Ground-state phase diagram of the lattice gas on the centred rectangular lattice

The infinite centred rectangular lattice consists of the integer points (x, y) with x + y even, with metric R² = x² + 2y². Each site has an occupation n = 0 or 1, and H = Σ V nᵢnⱼ + Σ W nᵢnⱼnₖ − Σ μ nᵢ, counting each pair once, with couplings labelled by symmetry class. W acts on every image of the straight row (0,0), (1,1), (2,2) (2 per site).

class | R² | example | pairs per site
1 | 3 | (0,0) to (1,1) | 2
2 | 4 | (0,0) to (2,0) | 1

Bound the ground-state energy per site, E₀, for all real V₁, V₂, W and μ.

With spatial averages θ = ⟨n⟩, P = ⟨nᵢnⱼ⟩ and T = ⟨nᵢnⱼnₖ⟩, the energy per site is E = −μθ + 2V₁P₁ + V₂P₂ + 2WT. An inequality that holds in every state of a small cluster can be averaged over all the cluster's symmetry images. That makes it a linear constraint on these moments in any configuration, periodic or not. Below, a, b, c, … are the values on a cluster's sites, in order, and brackets give the classes of their pairs.

On the pair a (0,0), b (2,0) [in class 2], L₁ = ⟨b(1−a)⟩ = θ − P₂ ≥ 0.
On the sites of L₁, L₂ = ⟨(1−a)(1−b)⟩ = 1 − 2θ + P₂ ≥ 0.
On (0,0), (1,1) [in class 1], L₃ = ⟨(1−a)(1−b)⟩ = 1 − 2θ + P₁ ≥ 0.
On the straight row a (0,0), b (1,1), c (2,2) [ab, bc in class 1; abc in T], ⟨ab(1−c) + bc(1−a)⟩ = 2P₁ − 2T, so L₄ = P₁ − T ≥ 0.
On the sites of L₄, L₅ = ⟨b(1−a)(1−c)⟩ = θ − 2P₁ + T ≥ 0.
On (0,0), (2,0), (1,1) [ac, bc in class 1; ab in 2], the integer N = a+b−c has ⟨N⟩ = θ and ⟨N²⟩ = 3θ − 4P₁ + 2P₂, so N(N−1) ≥ 0 gives L₆ = θ − 2P₁ + P₂ ≥ 0.
On the sites of L₆, (a+b+c−1)(a+b+c−2) ≥ 0 gives L₇ = 1 − 3θ + 2P₁ + P₂ ≥ 0.
On a (0,0), b (2,0), c (−1,1), d (1,1), e (0,2), add these lines, whose means follow the arrows:
  −(b + e) − 2(a + c + d) → −8θ
  ac + ad + bd + ce + de → 5P₁
  ab + cd → 2P₂
  −bde → −T
Over 2⁵ states the least sum is −3, so L₈ = 3 − 8θ + 5P₁ + 2P₂ − T ≥ 0.

These, with the obvious P₂ ≥ 0 and T ≥ 0, enclose a polytope with 9 vertices. As E is linear, its least value at a vertex bounds E₀ from below.

vertex | k with Lₖ = 0 | θ | P₁ | P₂ | T | E
I | 1, 2, 3, 4, 5, 6 | 1 | 1 | 1 | 1 | 2V₁ + V₂ + 2W − μ
II | 1, 4, 5, 6 | 0 | 0 | 0 | 0 | 0
III | 2, 4, 6, 7, 8 | 1/2 | 1/4 | 0 | 1/4 | (V₁ + W − μ)/2
IV | 1, 3, 4, 7, 8 | 1/2 | 0 | 1/2 | 0 | (V₂ − μ)/2
V | 1, 3, 5 | 2/3 | 1/3 | 2/3 | 0 | (2V₁ + 2V₂ − 2μ)/3
VI | 2, 3, 5, 7, 8 | 2/3 | 1/3 | 1/3 | 0 | (2V₁ + V₂ − 2μ)/3
VII | 4, 7 | 1/3 | 0 | 0 | 0 | −μ/3
VIII | 2, 3, 4, 8 | 3/4 | 1/2 | 1/2 | 1/2 | (4V₁ + 2V₂ + 4W − 3μ)/4
IX | 2, 5, 6, 7 | 1/2 | 1/4 | 0 | 0 | (V₁ − μ)/2

Periodic structures realize these:
I: the full lattice.
II: the empty lattice.
III: particles only where x − y ≡ 0 mod 4 (2-site cell).
IV: particles only where x ≡ 0 mod 2 (2-site cell).
V: vacancies only where y ≡ 0 mod 3 (3-site cell).
VI: vacancies only where x ≡ 0 mod 3 (3-site cell).
VII: particles only where x ≡ 0 mod 3 (3-site cell).
VIII: vacancies only at (0,0), with periods (2,2), (2,−2) (4-site cell).
IX: particles only where x ≡ 0, 1 mod 4 (4-site cell).

As all 9 are realized, the bound is always exact. A realized vertex is a ground state wherever no adjacent vertex (in brackets) is lower, for example:
VII: μ ≥ 0 (II), 3V₁ + 3W ≥ μ (III), 3V₂ ≥ μ (IV), 3V₁ ≥ μ (IX).
VIII: 4V₁ + 2V₂ + 4W ≥ μ (I), μ ≥ 2V₁ + 2V₂ + 2W (III), μ ≥ 4V₁ + 4W (IV), μ ≥ 4V₁ + 2V₂ + 12W (VI).
IX: 3V₁ + 2V₂ + 4W ≥ μ (I), μ ≥ V₁ (II), W ≥ 0 (III), V₁ + 2V₂ ≥ μ (VI), μ ≥ 3V₁ (VII).

The last table starts from the box in which each moment has its own range, and admits the Lₖ by cluster size. It counts the region's vertices and those that a structure realizes. The searches whose results were kept took 0.04 s, with candidate clusters and inequalities already listed.

inequalities | vertices | realized | relative volume
none | 16 | 2 | 126
up to 2 sites | 12 | 3 | 26.2
up to 3 sites | 9 | 8 | 1.02
up to 5 sites | 9 | 9 | 1.00